A one-dimensional mixture of three Bose gases and one Fermi gas with contact repulsion

Spinless particles fill an infinite line, with ħ = 1, total density 1 and pair potentials λc δ(x − x′). We bound the ground-state energy per particle, E, at λ = 0.05, 0.2, 0.5 and 10.

Species | Density | Mass | c with A | c with B | c with C | c with D
A (boson) | 0.1 | 1 | 4 | 4 | 2 | 0
B (boson) | 0.5 | 1 | 4 | 6 | 3 | 4
C (boson) | 0.3 | 1 | 2 | 3 | 8 | 2
D (fermion) | 0.1 | 1 | 0 | 4 | 2 | –

Bounds on E and e(γ) are rounded outwards (lower ones down, upper ones up). Gaps come from the printed numbers.

A Lieb–Liniger gas of density n, inverse mass μ and coupling g has the energy density μn³e(γ)/2, with γ = g/(μn). Here e rises from γ at weak coupling to π²/3, and is enclosed from its integral equation, at the unrounded γ. The lowest state of any symmetry is bosonic, so this is a lower bound for any set of species that share μ and g. Split H into such pieces, where the μ's of those that hold a species add to at most its 1/mass, and the g's of those that hold a pair to at most its λc. The pieces' energies add to a lower bound. Like fermions never meet, so their coupling counts as ∞.

λ | Piece | n | μ | g | γ | e(γ) ≥ | Energy
0.05 | ABC | 0.9 | 0.37 | 0.1 | 0.300 | 0.2362 | 0.03186
0.05 | BCD | 0.9 | 0.16 | 0.05 | 0.347 | 0.2681 | 0.01564
0.05 | AB | 0.6 | 0.32 | 0.1 | 0.521 | 0.3786 | 0.01308
0.05 | BD | 0.6 | 0.141 | 0.05 | 0.591 | 0.4205 | 0.00640
0.05 | CD | 0.4 | 0.11 | 0.05 | 1.14 | 0.7041 | 0.00248
0.05 | C | 0.3 | 0.36 | 0.2 | 1.85 | 0.9976 | 0.00485
0.05 | D | 0.1 | 0.589 | ∞ | ∞ | 3.289 | 0.00097
So E ≥ 0.0752. Unused coupling: BD 0.1.
0.2 | ABC | 0.9 | 0.38 | 0.4 | 1.17 | 0.7194 | 0.0996
0.2 | BCD | 0.9 | 0.19 | 0.2 | 1.17 | 0.7194 | 0.0498
0.2 | AB | 0.6 | 0.1 | 0.14 | 2.33 | 1.160 | 0.0125
0.2 | BD | 0.6 | 0.326 | 0.455 | 2.33 | 1.158 | 0.0408
0.2 | CD | 0.4 | 0.14 | 0.2 | 3.57 | 1.491 | 0.0067
0.2 | A | 0.1 | 0.52 | 0.26 | 5.00 | 1.768 | 0.0005
0.2 | B | 0.5 | 0.004 | 0.005 | 2.50 | 1.211 | 0.0003
0.2 | C | 0.3 | 0.29 | 0.8 | 9.20 | 2.250 | 0.0088
0.2 | D | 0.1 | 0.344 | ∞ | ∞ | 3.289 | 0.0006
So E ≥ 0.219. Unused coupling: AB 0.26, BD 0.145.
0.5 | ABC | 0.9 | 0.43 | 1 | 2.58 | 1.236 | 0.1937
0.5 | BCD | 0.9 | 0.21 | 0.5 | 2.65 | 1.254 | 0.0960
0.5 | BD | 0.6 | 0.359 | 1.5 | 6.96 | 2.038 | 0.0790
0.5 | CD | 0.4 | 0.19 | 0.5 | 6.58 | 1.992 | 0.0121
0.5 | A | 0.1 | 0.57 | 1 | 17.5 | 2.658 | 0.0008
0.5 | C | 0.3 | 0.17 | 2 | 39.2 | 2.979 | 0.0068
0.5 | D | 0.1 | 0.241 | ∞ | ∞ | 3.289 | 0.0004
So E ≥ 0.388. Unused coupling: AB 1.
10 | ABC | 0.9 | 0.67 | 20 | 33.2 | 2.927 | 0.7148
10 | BCD | 0.9 | 0.33 | 10 | 33.7 | 2.932 | 0.3527
10 | A | 0.1 | 0.33 | 20 | 606 | 3.268 | 0.0005
10 | D | 0.1 | 0.67 | ∞ | ∞ | 3.289 | 0.0011
So E ≥ 1.069. Unused coupling: AB 20, BB 30, BD 30, CC 50, CD 10.

From above, a group of species shares one Lieb–Liniger wavefunction, with μ averaged over its particles and g over its pairs. Groups that overlap are independent, and add the mean field λc n n′ for each two of their species. Separate domains divide the line; n is then the density inside one, and its energy is weighted by its share.

λ | Group | Domain (share) | n | μ | g | γ | e(γ) ≤ | Energy
0.05 | AB | 1 (1) | 0.6 | 1 | 97/360 | 0.449 | 0.3344 | 0.03612
0.05 | C | 1 (1) | 0.3 | 1 | 0.4 | 1.33 | 0.7925 | 0.01070
0.05 | D | 1 (1) | 0.1 | 1 | ∞ | ∞ | 3.290 | 0.00165
Mean field adds 0.03850, so E ≤ 0.0870.
0.2 | AB | 1 (1) | 0.6 | 1 | 97/90 | 1.80 | 0.9774 | 0.1056
0.2 | C | 1 (1) | 0.3 | 1 | 1.6 | 5.33 | 1.823 | 0.0246
0.2 | D | 1 (1) | 0.1 | 1 | ∞ | ∞ | 3.290 | 0.0016
Mean field adds 0.1540, so E ≤ 0.286.
0.5 | A | 1 (0.18) | 5/9 | 1 | 2 | 3.60 | 1.499 | 0.0231
0.5 | D | 1 (0.18) | 5/9 | 1 | ∞ | ∞ | 3.290 | 0.0508
0.5 | BC | 2 (0.82) | 40/41 | 1 | 39/16 | 2.50 | 1.212 | 0.4614
So E ≤ 0.536.
10 | A | 1 (0.14) | 5/7 | 1 | 40 | 56.0 | 3.068 | 0.0783
10 | D | 1 (0.14) | 5/7 | 1 | ∞ | ∞ | 3.290 | 0.0839
10 | BC | 2 (0.86) | 40/43 | 1 | 48.75 | 52.4 | 3.053 | 1.0567
So E ≤ 1.219.

Method | λ = 0.05 | λ = 0.2 | λ = 0.5 | λ = 10
E ≥, pieces of one species (0.04 s per λ) | 0.0394 | 0.101 | 0.156 | 0.245
E ≥, pieces of up to two species (0.09 s) | 0.0684 | 0.193 | 0.330 | 0.762
E ≥, pieces of up to three species (0.1 s) | 0.0752 | 0.219 | 0.388 | 1.069
E ≥, pieces of up to four species (0.1 s) | 0.0752 | 0.219 | 0.388 | 1.069
E ≤, all independent | 0.0880 | 0.296 | 0.642 | 9.946
E ≤, one group | 1.6450 | 1.645 | 1.645 | 1.645
E ≤, all apart | 0.1634 | 0.437 | 0.750 | 1.554
E ≤, best grouping | 0.0870 | 0.286 | 0.536 | 1.219
best gap/upper bound | 14% | 23% | 28% | 12%